Extinction rate of a population with threshold infection, drift and pair reproduction

Each site of an infinite chain is empty (0) or holds a particle (1). Strings of adjacent sites change as follows:
1 → 0 at rate 1
100 → 110, 001 → 011 and 101 → 111 at rate 1.5 each
01 → 10 at rate 2
110 → 111 and 011 → 111 at rate 2 each
Bound the gap α above the empty state: the supremum of the rates at which the mean particle number decays exponentially from every finite start.

Bounds are rounded outwards (lower ones down, upper ones up).

Let [w] count the occurrences of a pattern w, with * for any site, and let a prime denote the expected rate of change. Empty sites can be eliminated, as in [10] = [1] − [11]. Then
[1]′ = 2[1] + [11] − 1.5[1*1] − 2.5[111]
[11]′ = 3[1] − 3[11] + 2[1*1] − 4[111] + 2[1*11] + 2[11*1] − 4[1111]
[1*1]′ = 9[11] − 6[1*1] − 7[111] + 5[1**1] − 5[1*11] − [11*1] + 3[1111] + 2[1**11] − 2[1*111] + 2[11**1] − 2[111*1]
[111]′ = 7[11] + 1.5[1*1] − 13.5[111] + 2[1*11] + 4[11*1] − 4[1111] + 4[11*11] − 4[11111]

Lower bounds. These equations need not close. It is enough to find a combination F, at least a multiple of the particle number, with F′ ≤ −γF in every finite configuration; then α ≥ γ.
- F = [1] has F′ = 2[1] + [11] − 1.5[1*1] − 2.5[111]. On the configurations 1, 11, 101, 111, 1001, 1011, 1101, 1111, −F′/F is −2.00, −2.50, −1.25, −1.33, −2.00, −1.83, −1.83, −0.75. In general −F′ + 2.5F = 0.5[010] + 1.5[101] + 3.5[111] ≥ 0, which does not show decay.
- F = 4[1] − 3[11] = [1] + 3[01] has F′ = −[1] + 13[11] − 12[1*1] + 2[111] − 6[1*11] − 6[11*1] + 12[1111]. On the configurations 1, 11, 101, 111, 1001, 1011, 1101, 1111, −F′/F is 0.25, −2.20, 1.75, −2.17, 0.25, 0.89, 0.89, −2.14. In general −F′ + 2.2F = 21.8[101] + 0.2[111] + 6[0010] + 3.8[0100] + 2.2[1101] ≥ 0, which does not show decay.
- F = 100[1] − 32[11] − 31[1*1] − 3[111] = 34[1] + 35[01] + 31[001] + 34[011] has F′ = 104[1] − 104[11] − 32.5[1*1] + 135.5[111] − 155[1**1] + 85[1*11] − 45[11*1] + 47[1111] − 62[1**11] + 62[1*111] − 62[11**1] − 12[11*11] + 62[111*1] + 12[11111]. On the configurations 1, 11, 101, 111, 1001, 1011, 1101, 1111, −F′/F is −1.04, −0.62, −1.04, −1.02, −0.27, −0.45, 0.10, −1.03. In general −F′ + 1.04F = 0.36[11] + 2.36[011] + 0.26[101] + 68[0110] + 155[1001] + 70[1011] + 200[1101] + 62[10011] + 62[11001] + 136[11011] ≥ 0, which does not show decay.

Upper bounds. Ending the process once its particles span more than 3 sites only speeds the decay. The shapes 1, 11, 101, 111 then have the generator G = [[−4,3,0,0], [2,−11,2,7], [2,2,−10.5,1.5], [0,2,1,−12]]. The vector f = (16, 7, 6, 2) has −Gf = (43, 19, 14, 4) ≤ 2.72f, so α ≤ 2.72. Widths 2, 4, 6, 9, 12 with f optimized give 3.23, 2.26, 1.76, 1.35, 1.13 (the last in 4 s).

An F with F′ ≥ −γF likewise gives α ≤ γ. Linear programs over the patterns up to each length, verified in integers, give:
length | α ≥ | α ≤ | seconds
1 | fails (≈ −2.5) | 1.00 | 0.2
2 | fails (≈ −2.2) | 0.689 | 0.2
3 | fails (≈ −1.0) | 0.231 | 0.2
4 | fails (≈ −0.62) | 0.111 | 0.2
5 | fails (≈ −0.41) | 0.0582 | 0.4
6 | fails (≈ −0.28) | 0.0327 | 0.7
8 | fails (≈ −0.16) | 0.0116 | 10

So α ≤ 0.0116, and none of these lower bounds is positive.